Local-energy lower bounds in the singlet M = 0⁻ sector of charges −1, −1, +3 with masses 1, 1, 3 in a plane

Particles 1, 2 and 3 have charges −1, −1, +3 and masses 1, 1, 3, and move in a continuous plane, with 1/r potentials. The first two are identical, with spin ½. With ħ = 1,
H = p₁²/2 + p₂²/2 + p₃²/6 − 3/r₁ − 3/r₂ + 1/r₁₂,
where r₁ and r₂ are measured from particle 3 and p₃ = −p₁ − p₂.
The singlet M = 0⁻ sector has angular momentum 0, odd parity under reflection and symmetry in the positions of 1 and 2. It has no s orbitals, so its continuum starts at E∞ = −1.5, the 2p energy of the pair (1, 3), whose reduced mass is 0.75. Bound the bottom E₁ of its spectrum from below without knowing any higher level, with gaps relative to the binding energy B = E∞ − E₁.

Bounds and the final range are rounded outwards (lower ends down, upper ends up). Gaps come from the printed numbers.

Barta's inequality. Every function of the sector is A times a function of r₁, r₂, r₁₂, with A = x₁y₂ − y₁x₂. Exchange symmetry forces a node on r₁ = r₂. Take φ = N exp(−S) with N = A(r₂² − r₁²), which needn't be normalizable. Writing ψ = φf gives ⟨H⟩ = ∫ |φ|² Σᵢ|∇ᵢf|²/(2mᵢ) + ⟨Hφ/φ⟩, so E₁ is at least the infimum of the local energy Hφ/φ = V + Σᵢ(ΔᵢS − |∇ᵢS|² + 2∇ᵢS·∇ᵢN/N)/(2mᵢ), as the kinetic energy annihilates N. The poles of the potential V cancel if S's slope in each distance is exactly that pair's reduced mass times its attraction, divided by ½ (in a plane) plus the order of N's zero where that pair meets, here 0.75 × 3/1.5 and −0.5 × 1/2.5. That gives S₀ = 1.5r₁ + 1.5r₂ − 0.2r₁₂ and, with θᵢ the angle at particle i,
Hφ/φ = −3.04 + 0.3 cos θ₁ + 0.3 cos θ₂ − 0.75 cos θ₃ + (4 + cos θ₃)/(r₁ + r₂),
whose last term is positive and vanishes far out. The rest is least on a straight line, since a stationary triangle would need all three cosines' coefficients to share a strict sign. With particle 1, 2 or 3 in the middle it is −3.79, −3.79 or −1.69, so E₁ ≥ −3.79. Dropping the repulsion and p₃² gives −2.72, which is better. From above, 142 Hylleraas terms give E₁ ≤ −1.799645, which sets the scale B ≈ 0.2996.

Cubic corrections. Take S = S₀ + P/(ℓ² + r₁² + r₂²) with ℓ = 8, where the cubic P leaves those slopes unchanged wherever two particles meet. Hφ/φ is concave in P, so the best P solves a convex problem. Its terms were dropped one at a time, always the one least missed on a sample of triangles. The table admits them in the reverse order, and gives the best bound so far:
term added | E₁ ≥ | gap/B
(r₁³ + r₂³) | −2.799 | 3.3
(r₁ + r₂)(r₁r₂ − r₁₂²) | −2.434 | 2.1
r₁₂² | −2.231 | 1.4
r₁₂³ | −2.047 | 0.83
[r₁r₂(r₁ + r₂ − r₁₂) + r₁₂(r₁² + r₂²)/2] | −2.036 | 0.79
(r₁² + r₂²) | −2.005 | 0.69
With all the terms, ℓ = 1 gives −2.244, ℓ = 3 gives −2.125 and ℓ = 20 gives −2.159.

Certificates. Clearing denominators turns Hφ/φ − E into a polynomial of degree 12, and its Bernstein coefficients are checked to be nonnegative on boxes of size and shape that cover all triangles, however large. With P's coefficients rounded, which can cost a little,
P = −1.2(r₁³ + r₂³) proves E₁ ≥ −2.799;
P = −0.67(r₁³ + r₂³) − 0.2(r₁ + r₂)(r₁r₂ − r₁₂²) proves E₁ ≥ −2.436;
P = 1.89r₁₂² − 1.14(r₁³ + r₂³) − 0.236r₁₂³ − 0.377(r₁ + r₂)(r₁r₂ − r₁₂²) proves E₁ ≥ −2.051. On a few triangles, the local energy of S₀ compares as follows with that for the last P, whose three parts use the unrounded slopes:
r₁, r₂, r₁₂ | Hφ/φ for S₀ | S's three slopes | V | terms linear in S | quadratic term | Hφ/φ
3, 6, 3 | −3.23 | 1.15, 0.546, 0.0323 | −1.167 | 0.984 | −1.270 | −1.453
3, 6, 6 | −2.42 | 1.19, 0.540, 0.148 | −1.333 | 0.919 | −1.334 | −1.748
3, 15, 18 | −1.52 | 1.59, 0.131, 0.0783 | −1.14 | 0.99 | −1.78 | −1.93
6, 9, 12 | −2.13 | 0.984, 0.356, 0.237 | −0.75 | 0.16 | −0.99 | −1.58
9, 12, 15 | −2.43 | 0.849, 0.347, 0.267 | −0.517 | 0.075 | −0.843 | −1.285
18, 24, 30 | −2.52 | 0.901, 0.360, 0.242 | −0.26 | 0.03 | −0.89 | −1.12

What holds the cubic bound down at ℓ = 8. The dual optimum (uncertified) is a distribution over the triangles where Hφ/φ is least, here with r₁ ≤ r₂. Each row merges nearby triangles and shows the heaviest:
weight | r₁, r₂, r₁₂
37% | 0.66, 3.30, 2.64 (flat)
21% | 3.20, 3.35, 5.90
17% | infinitely large, as ≈ 0 : 1.00 : 1.00 (flat)
13% | 3.1, 9.9, 13.0 (flat)
12% | 15.3, 56.4, 64.7
< 1% | all others

Higher degrees. Take S = S₀ + P/(ℓ² + r₁² + r₂²)ⁿ, with P of degree 2n + 1 and ℓ from a coarse scan:
n | coefficients | ℓ | E₁ ≥ | gap/B | seconds
1 | 6 | 8 | −2.005 | 0.69 | 0.4
2 | 23 | 10 | −1.8121 | 0.042 | 2
3 | 55 | 8 | −1.8013 | 0.0055 | 7
4 | 106 | 5 | −1.799958 | 0.0010 | 30
So −1.799958 ≤ E₁ ≤ −1.799645. The binding energy lies between 0.299645 and 0.299958.